Positive kernels for the spin-1 chain with Heisenberg couplings (1/3)^(r − 1) and short-range Heisenberg bonds

Each site n ∈ ℤ has a spin Sₙ of length 1 (ħ = 1), and

H = Σₙ Σᵣ J(r) Sₙ·Sₙ₊ᵣ + Σₙ [−1.5 Sₙ·Sₙ₊₁],

with J(r) = (1/3)^(r − 1) for every r ≥ 1. Bound the ground-state energy per site, e, with no cut-off on the range.

Bounds are rounded outwards (lower ones down, upper ones up), and each term of a lower bound, such as the self-energy, is rounded down. Gaps and percentages come from the printed numbers.

For a block of ℓ adjacent spins with total spin T, let Q(ℓ) = T² ≥ 0. Summed over positions, it holds each pair at distance r < ℓ with weight 2(ℓ − r), and each Sₙ² with weight ℓ. Since J = 1, 1/3, 1/9, 1/27, 1/81, 1/243, … is convex, the numbers a(ℓ) = [J(ℓ − 1) − 2J(ℓ) + J(ℓ + 1)]/2 are positive: a(4) = 2/81, a(5) = 2/243, a(6) = 2/729, a(7) = 2/2187, …. Per site, the sum of a(ℓ)Q(ℓ) over ℓ ≥ 4 is ½G(0) Sₙ² + Σᵣ G(r) Sₙ·Sₙ₊ᵣ, where G equals J for r ≥ 3 and continues inwards along a straight line, G(2) = 5/27, G(1) = 7/27 and G(0) = 1/3. G is called a positive kernel because this operator is nonnegative.

Taking that operator out of H leaves J − G = 20/27 at r = 1 and 4/27 at r = 2, the short-range terms, and the self-energy −(1/6) Sₙ² = −1/3. Apart from that constant, this is the sum of the translates of

K = −(41/108) (S₁·S₂ + S₂·S₃) + (4/27) S₁·S₃,

and so at least K's lowest level per site. The sectors of K begin at 11/18 ≈ 0.611 for total spin 0 (1 multiplet), −8/27 ≈ −0.296 for 1 (3), −19/36 ≈ −0.528 for 2 (2) and −11/18 ≈ −0.61111 for 3 (1). So e ≥ −0.6112 − 0.3334 = −0.9446.

A matrix-product state of bond dimension 24, with blocks of over 49 spins bounded piecewise by Cauchy–Schwarz, gives e ≤ −0.610. It has ⟨Q(4)⟩ = 5.73, ⟨Q(5)⟩ = 4.11, ⟨Q(6)⟩ = 3.43, ⟨Q(7)⟩ = 4.32 and ⟨Q(12)⟩ = 4.34. Its Σ a(ℓ)⟨Q(ℓ)⟩ over 4 ≤ ℓ ≤ 49 is 0.19, which is 57% of the gap from −0.610 down to −0.9446.

Using only blocks with ℓ ≥ 6 gives G(0), …, G(4) ≈ 0.0535, 0.0453, 0.0370, 0.0288, 0.02058, so J − G ≈ 0.9547, 0.2963, 0.0823, 0.0165. Sharing each remaining term unevenly among its copies on five spins gives

K = −0.09 S₁·S₂ − 0.18265 S₂·S₃ − 0.18265 S₃·S₄ − 0.09 S₄·S₅ + 0.12 S₁·S₃ + 0.0563 S₂·S₄ + 0.12 S₃·S₅ + 0.04115 S₁·S₄ + 0.04115 S₂·S₅ + 0.0165 S₁·S₅.

The lowest sectors of K begin at −0.65935 for total spin 0, −0.656 for 1, −0.580 for 2 and −0.480 for 3. So e ≥ −0.6594 − 0.0535 (self-energy) − 0.0002 (rounding of the couplings) = −0.7131.

Below, couplings that fit in a cluster are bounded by minimizing over density matrices with equal left and right marginals. The longer ones are each set to their least value, −2 J(r), or absorbed in a kernel that equals J at those distances. It is the straight line, or an optimized one that may hold any squares of weighted sums of 25 adjacent spins. A gap is the distance to −0.610 as a fraction of |e| ≈ 0.610.

spins | ΣJ beyond the cluster | bond by bond | gap | straight line | gap | optimized | gap | its time
3 | 0.17 | −1.00001 | 64% | −0.9445 | 55% | −0.770 | 26% | 0.07 s
4 | 0.056 | −0.845 | 39% | −0.711 | 17% | −0.701 | 15% | 0.08 s
5 | 0.019 | −0.760 | 25% | −0.710 | 16% | −0.699 | 15% | 0.1 s
6 | 0.0062 | −0.708 | 16% | −0.691 | 13% | −0.687 | 13% | 0.2 s
7 | 0.0021 | −0.643 | 5.4% | −0.641 | 5.1% | −0.639 | 4.8% | 3 s

Altogether −0.639 ≤ e ≤ −0.610. The lower bound comes from the table's optimized entry for seven spins, by a separate certificate that is not printed. On seven spins the optimized kernel leaves a gap of 0.029, 1.1 times smaller than the 0.033 from bounding far bonds one by one. The kernels there, and the uncertified means of Sₙ·Sₙ₊ᵣ, are:

r | J | straight-line G | optimized G | mean with the optimized G | in the trial state
0 | – | 0.0078 | 0.0070 | – | –
1 | 1.0 | 0.0069 | 0.0057 | 0.481 | 0.476
2 | 0.33 | 0.0059 | 0.0053 | −0.750 | −0.721
3 | 0.11 | 0.0050 | 0.0047 | −1.245 | −1.125
4 | 0.037 | 0.0041 | 0.0038 | −0.535 | −0.440
5 | 0.012 | 0.0032 | 0.0026 | 0.542 | 0.468
6 | 0.0041 | 0.0023 | 0.0015 | 0.962 | 0.787